Quantum bond vibrations in a C₁₈H₁₄ skeleton with one five-membered ring, one six-membered ring and one eight-membered ring

In a Su–Schrieffer–Heeger model without Coulomb terms, 18 π electrons in all, each of spin ½, move on 18 carbon atoms, bonded along 1–2–3–4–5–6–7–8–9–10–11–12–13–14–15–16–11, 2–18–17–4, 5–12. The one-electron matrix h has −t on each of the 20 bonds, and each t is the coordinate of its own untruncated oscillator, with the potential (t − 1)²/κ and the quantum ω. In units of an unstrained bond's hopping, κ = 0.5 and ω = 0.05. Enclose the ground energy E, counted from the free oscillators' zero-point energy.

Bounds are rounded outwards (lower ones down, upper ones up), and both terms of a bond's energy are rounded so as to lower it. The tables' gaps come from the printed numbers.

At t = 1, det(x + h) = (x − 1)(x¹⁷ + x¹⁶ − 19x¹⁵ − 19x¹⁴ + 144x¹³ + 142x¹² − 560x¹¹ − 534x¹⁰ + 1196x⁹ + 1072x⁸ − 1389x⁷ − 1117x⁶ + 809x⁵ + 535x⁴ − 188x³ − 86x² + 3x + 1). The occupied Hückel levels are −2.411, −2.133, −1.757, −1.601, −1.281, −1.000, −0.891, −0.647, −0.116, which give −23.674. A Lewis structure that doubles 1–2, 3–4, 5–6, 7–8, 9–10, 11–16, 12–13, 14–15, 17–18, at t = 1.5, gives E ≤ −9·2.5 = −22.5.

At any geometry the electrons' energy is at least −tr|X|, with X = h − μ, and tr|X| ≤ tr(A + XA⁻¹X)/2 for every matrix A > 0. That is quadratic in the t's, so H lies above a set of softened harmonic oscillators. For μ = 0 and a diagonal A, each atom adds −A/2. A bond gains −ct², with c the mean of 1/A on its two atoms, and its ground energy is −c/(1 − κc) + (ω/2)(√(1 − κc) − 1).
A = 2, as in McClelland's bound, gives E ≥ −18·1 − 20(0.6667 + 0.0034) = −31.402. Better, take A = 1.4 on the one atom with one bond, 1.9 on the twelve atoms with two bonds and 2.3 on the five atoms with three bonds:
one bond of type 1–3: c = 185/322, 1 − κc = 459/644, energy −0.8062 − 0.0039
eight bonds of type 2–2: c = 10/19, 1 − κc = 14/19, energy −0.7143 − 0.0036
eight bonds of type 2–3: c = 210/437, 1 − κc = 332/437, energy −0.6326 − 0.0033
three bonds of type 3–3: c = 10/23, 1 − κc = 18/23, energy −0.5556 − 0.0029
So E ≥ −(1·1.4 + 12·1.9 + 5·2.3)/2 − 1·0.8101 − 8·0.7179 − 8·0.6359 − 3·0.5585 = −31.166.

From above, relaxing the bonds to t = 1 + κp, with p the bond order, moves the levels to −3.07, −2.76, −2.32, −2.06, −1.65, −1.32, −1.19, −0.94, −0.31, at an elastic cost of 3.822. From the unrounded levels, that determinant gives E ≤ −27.434, and mixing in states with one phonon and one electron–hole pair gives E ≤ −27.460 (40 ms). The unrounded levels' HOMO–LUMO gap goes from 0.222 to 0.586. The tables give upper minus lower bound relative to the upper bound's gain over Hückel, here 3.786. The choice A = |X|, with μ at the Fermi level, makes the inequality exact at one geometry. At the relaxed one its diagonal is 1.14, 2.11, 1.54, 2.01, 1.92, 1.61, 1.69, 1.64, 1.70, 1.61, 2.01, 1.98, 1.72, 1.75, 1.76, 1.71, 1.70, 1.66. The first two rows are worked above, and each later bound is a separate certificate with a full matrix A.
A | E ≥ | gap
a number | −31.402 | 104%
by number of bonds | −31.166 | 98%
|X| with every t ≈ 1.30 | no bound: the oscillators are unstable | undefined
|X| at the relaxed geometry | −27.572 | 3.0%
optimized (50 ms) | −27.569 | 2.9%

At the relaxed geometry the comparison potential touches the true one and is convex, so for classical nuclei that geometry is the global minimum (to 10⁻⁶ in energy). The optimized A leaves frequencies of 0.45 to 0.88 times ω. Against the determinant it loses 0.135, 1.8% of that in the potential's minimum and 98.2% in zero-point energy, while the phonon admixture gains 0.026. Uncertified:
bonds | Hückel p | relaxed t | mean t in the lower bound
1–2 | 0.74 | 1.40 | 1.40
2–3 | 0.48 | 1.21 | 1.22
2–18 | 0.43 | 1.19 | 1.19
3–4 | 0.67 | 1.37 | 1.36
4–5 | 0.46 | 1.20 | 1.21
4–17 | 0.46 | 1.21 | 1.21
5–6 | 0.72 | 1.39 | 1.37
5–12 | 0.33 | 1.15 | 1.16
6–7 | 0.50 | 1.22 | 1.23
7–8 | 0.76 | 1.41 | 1.39
8–9 | 0.47 | 1.20 | 1.21
9–10 | 0.80 | 1.43 | 1.41
10–11 | 0.38 | 1.17 | 1.18
11–12 | 0.56 | 1.29 | 1.28
11–16 | 0.64 | 1.33 | 1.32
12–13 | 0.66 | 1.34 | 1.33
13–14 | 0.62 | 1.31 | 1.32
14–15 | 0.68 | 1.34 | 1.34
15–16 | 0.63 | 1.32 | 1.32
17–18 | 0.81 | 1.42 | 1.42

one change | range of relaxed t | E ≥, relaxed A | E ≥, optimized A | E ≤ | gap
ω = 0.03 | as above | −27.517 | −27.516 | −27.450 | 1.7%
ω = 0.3 | as above | −28.256 | −28.181 | −27.571 | 16%
ω = 0.5 | as above | −28.804 | −28.622 | −27.644 | 25%
ω = 1 | as above | −30.174 | −29.617 | −27.787 | 44%
κ = 0.1 | 1.03 to 1.08 | −24.455 | −24.454 | −24.423 | 4.1%
κ = 0.2 | 1.06 to 1.17 | −25.233 | −25.232 | −25.176 | 3.7%
κ = 0.3 | 1.09 to 1.25 | −26.011 | −26.009 | −25.933 | 3.4%
κ = 1.2 | 1.31 to 2.09 | unstable | −33.119 | −32.939 | 1.9%
κ = 1.5 | 1.37 to 2.38 | unstable | −35.544 | −35.343 | 1.7%